Weighted cluster bounds for the extended Hubbard model on the dimerized chain at n = 1/4

Spin-½ electrons move on an infinite one-dimensional lattice with sites A and B in each cell. Each cell's bonds, with the far end's cell offset in brackets, are of two types:
  α (strong): A–B, with t = 1, V = 3
  β (weak): B–A(1), with t = 0.8, V = 2.4
Each site has two bonds.

  H = Σ_bonds [−t T_ij + V n_i n_j] + Σ_sites U d_i,

with T_ij = Σ_σ (c†_iσ c_jσ + h.c.), n_i = n_i↑ + n_i↓ and d_i = n_i↑ n_i↓. Here U = 8. There are n = 1/4 electrons per site, or 1/2 per cell, and e is the ground-state energy per site. How well do clusters of 2 to 8 sites bound e from below?

Bounds are rounded outwards (lower ones down, upper ones up), and levels are rounded down unless marked “about”; a tiny safety margin can shift even round values. Unless stated otherwise, gaps and percentages come from the printed numbers.

Single bonds. Sharing each site's terms equally among its bonds writes H − μ Σ n_i, with μ = −2, as a sum of two-site operators h.
  α, 1 per cell: h = −T_12 + 3 n_1 n_2 + 4(d_1 + d_2) + (n_1 + n_2). Its covalent and even ionic singlets form [[5, −2], [−2, 6]]. With N = 0 to 4 electrons the lowest levels are 0, 0, 5.5 − 0.5√17 ≥ 3.4384, 12 and 24.
  β, 1 per cell: h = −0.8 T_12 + 2.4 n_1 n_2 + 4(d_1 + d_2) + (n_1 + n_2). Its covalent and even ionic singlets form [[4.4, −1.6], [−1.6, 6]]. The levels are 0, 0.2, 5.2 − 0.8√5 ≥ 3.4111, 11 and 21.6.
A cell has ⟨Σ n_i⟩ = 0.5, so e ≥ [0 + 0 − 2 × 0.5]/2 = −0.5000.

Upper bounds come from trial states. Uncorrelated sites, filled at random so as to minimize just the on-site terms, have energy 0.16875. A Hartree–Fock state in a doubled cell (local spins up to 0.18, a net spin of 0.12 per site, densities that differ by up to 0.21 on equivalent sites) gives e ≤ −0.3769. Matrix-product states of bond dimension 16 and 40 give e ≤ −0.3901 and −0.3903. A gap is the distance from a lower bound to −0.3903, relative to the energy 0.16875 + 0.3903 ≈ 0.5591 gained over the uncorrelated sites.

Anderson's clusters. Averaging a ground state over the lattice's symmetries keeps its energy and gives equivalent terms equal means. All sites are equivalent. So if a cluster operator h has the same total coefficient, for each type of term, as one cell of H − μ Σ n_i, then 2e − 0.5μ = ⟨h⟩, which is at least the lowest level λ of h over all sectors of particle number and Sᶻ. Each bound has its own best μ, and a cluster's means refer to a mixture of the lowest states of h with the right density. The table gives the lower bound on e when each total is shared equally, and when the shares are optimized. Sites are named by position, so B1 is site B of cell 1.
row | sites | bonds | largest sector | equal weights | optimized | gap | seconds
(a) | A0 B0 A1 | 1α 1β | 9 | −0.4803 | −0.4501 | 11% | <0.1
(b) | A0 B0 A1 B1 | 2α 1β | 36 | −0.5202 | −0.4501 | 11% | <0.1
(c) | A0 B0 A1 B1 A2 | 2α 2β | 100 | −0.4339 | −0.4170 | 4.8% | 0.2
(d) | A0 B0 A1 B1 A2 B2 | 3α 2β | 400 | −0.4267 | −0.4070 | 3.0% | 0.3
(e) | A0 B0 A1 B1 A2 B2 A3 | 3α 3β | 1225 | −0.4257 | −0.4050 | 2.6% | 2
(f) | A0 B0 A1 B1 A2 B2 A3 B3 | 4α 3β | 4900 | −0.4303 | −0.4050 | 2.6% | 12
With equal weights (b) and (f) each lose to some smaller cluster. Optimized, (c) with 5 sites beats every equal-weight row.

Number the sites as listed, from 1. Row (a) has bonds α 12, β 23. Its optimized weights, at μ = −1.8, round to
  h = −T_12 − 0.8 T_23 + 5.34 d_1 + 5.33 d_2 + 5.33 d_3 + 3 n_1 n_2 + 2.4 n_2 n_3 + n_1 + 1.8 n_2 + 0.8 n_3.
With 0, 1, 2, … electrons the lowest levels are about 0.000, 0.000, 1.31, 6.68, 13.46, 26.61, 44.80. The proved minimum gives e ≥ [−0.0001 − 1.8 × 0.5]/2 ≥ −0.4501.

Row (c) has bonds α 12 34, β 23 45. Its optimized weights, at μ = −1.02, round to
  h = −0.38 T_12 − 0.62 T_34 − 0.49 T_23 − 0.31 T_45 + 1.34 d_1 + 4.09 d_2 + 4.98 d_3 + 3.93 d_4 + 1.66 d_5 + 1.15 n_1 n_2 + 1.85 n_3 n_4 + 1.52 n_2 n_3 + 0.88 n_4 n_5 + 0.16 n_1 + 0.52 n_2 + 0.7 n_3 + 0.57 n_4 + 0.09 n_5.
The levels are about 0.00, −0.323, −0.326, 0.28, 1.69, 3.61, 7.22, 12.06, 19.88, 29.03, 41.68. The proved minimum gives e ≥ [−0.3260 − 1.02 × 0.5]/2 = −0.4180. A separate certificate, not shown, has less rounded coefficients, and its own minimum over all particle numbers gives −0.4170.

Row (d) has bonds α 12 34 56, β 23 45. Its optimized weights, at μ = −1.12, round to
  h = −0.45(T_12 + T_56)/2 − 0.55 T_34 − 0.8(T_23 + T_45)/2 + 1.57(d_1 + d_6)/2 + 5.77(d_2 + d_5)/2 + 8.66(d_3 + d_4)/2 + 1.48(n_1 n_2 + n_5 n_6)/2 + 1.52 n_3 n_4 + 2.4(n_2 n_3 + n_4 n_5)/2 + 0.24(n_1 + n_6)/2 + 0.77(n_2 + n_5)/2 + 1.23(n_3 + n_4)/2.
The levels are about 0.00, −0.253, −0.255, 0.01, 0.81, 1.75, 3.61, 6.52, 10.20, 16.10, 22.29, 31.10, 42.08. The proved minimum gives e ≥ [−0.2547 − 1.12 × 0.5]/2 ≥ −0.4074. A separate certificate with less rounded coefficients gives −0.4070.

Row (e) has bonds α 12 34 56, β 23 45 67. In its certificate, at μ = −1.19, h is the sum over rows of the coefficient times the average of the operators.
operators | equal share | mean at equal shares (uncertified) | optimized coefficient, rounded
T_ij on α bonds, total −1:
  T_12 | 1/3 | 0.51 | −0.15
  T_34 | 1/3 | 0.38 | −0.5
  T_56 | 1/3 | 0.63 | −0.35
T_ij on β bonds, total −0.8:
  T_23 | 1/3 | 0.57 | −0.3
  T_45 | 1/3 | 0.40 | −0.41
  T_67 | 1/3 | 0.40 | −0.09
d_i, total 16:
  d_1 | 1/7 | 0.00 | 0.39
  d_2 | 1/7 | 0.00008 | 2.16
  d_3 | 1/7 | 0.0003 | 3.54
  d_4 | 1/7 | 0.0004 | 4.27
  d_5 | 1/7 | 0.0003 | 3.54
  d_6 | 1/7 | 0.00005 | 1.74
  d_7 | 1/7 | 0.00 | 0.36
n_i n_j on α bonds, total 3:
  n_1 n_2 | 1/3 | 0.0002 | 0.57
  n_3 n_4 | 1/3 | 0.005 | 1.44
  n_5 n_6 | 1/3 | 0.001 | 0.99
n_i n_j on β bonds, total 2.4:
  n_2 n_3 | 1/3 | 0.003 | 0.85
  n_4 n_5 | 1/3 | 0.01 | 1.14
  n_6 n_7 | 1/3 | 0.0001 | 0.41
n_i, total 2.38:
  n_1 | 1/7 | 0.19 | 0.1
  n_2 | 1/7 | 0.34 | 0.29
  n_3 | 1/7 | 0.26 | 0.54
  n_4 | 1/7 | 0.19 | 0.61
  n_5 | 1/7 | 0.30 | 0.5
  n_6 | 1/7 | 0.34 | 0.29
  n_7 | 1/7 | 0.12 | 0.05
The levels are about 0.00, −0.215, −0.215, −0.10, 0.29, 0.78, 1.48, 3.30, 5.50, 8.64, 12.78, 17.40, 24.25, 32.08, 42.36. The proved minimum gives e ≥ [−0.2151 − 1.19 × 0.5]/2 ≥ −0.4051. A separate certificate with less rounded coefficients gives −0.4050. Equal weights let ⟨T_56⟩ exceed ⟨T_34⟩ by 0.25, and the optimum brings both to about 0.47.

Reweighting (e) gains 0.0207, or 58% of its gap at equal weights. By the unrounded bounds of separate runs, reweighting only n_i gives 67% of that gain, only T_ij gives 41%, only n_i n_j gives 17% and only d_i gives 3%. Reweighting all but n_i gives 58%, all but T_ij gives 78%, all but n_i n_j gives 97% and all but d_i gives 98%.

The gap 0.0147 of (e) splits among the terms of H by the difference of their uncertified means:
term | coefficient per site | mean in the bound | in the best trial state | part of the gap
T_ij on α bonds | −0.5 | 0.46692 | 0.45559 | 0.0057
T_ij on β bonds | −0.4 | 0.45219 | 0.43448 | 0.0071
d_i | 8 | 0.00016 | 0.00014 | −0.0002
n_i n_j on α bonds | 1.5 | 0.00227 | 0.00271 | 0.0007
n_i n_j on β bonds | 1.2 | 0.00394 | 0.00502 | 0.0013
These approximate parts add up to 0.0146.

Result: −0.4050 ≤ e ≤ −0.3903, a gap of 2.6%. The lower bound comes from the separate certificate for row (e). The best mean-field energy found, −0.3769, is too high by 0.0134 to 0.0281.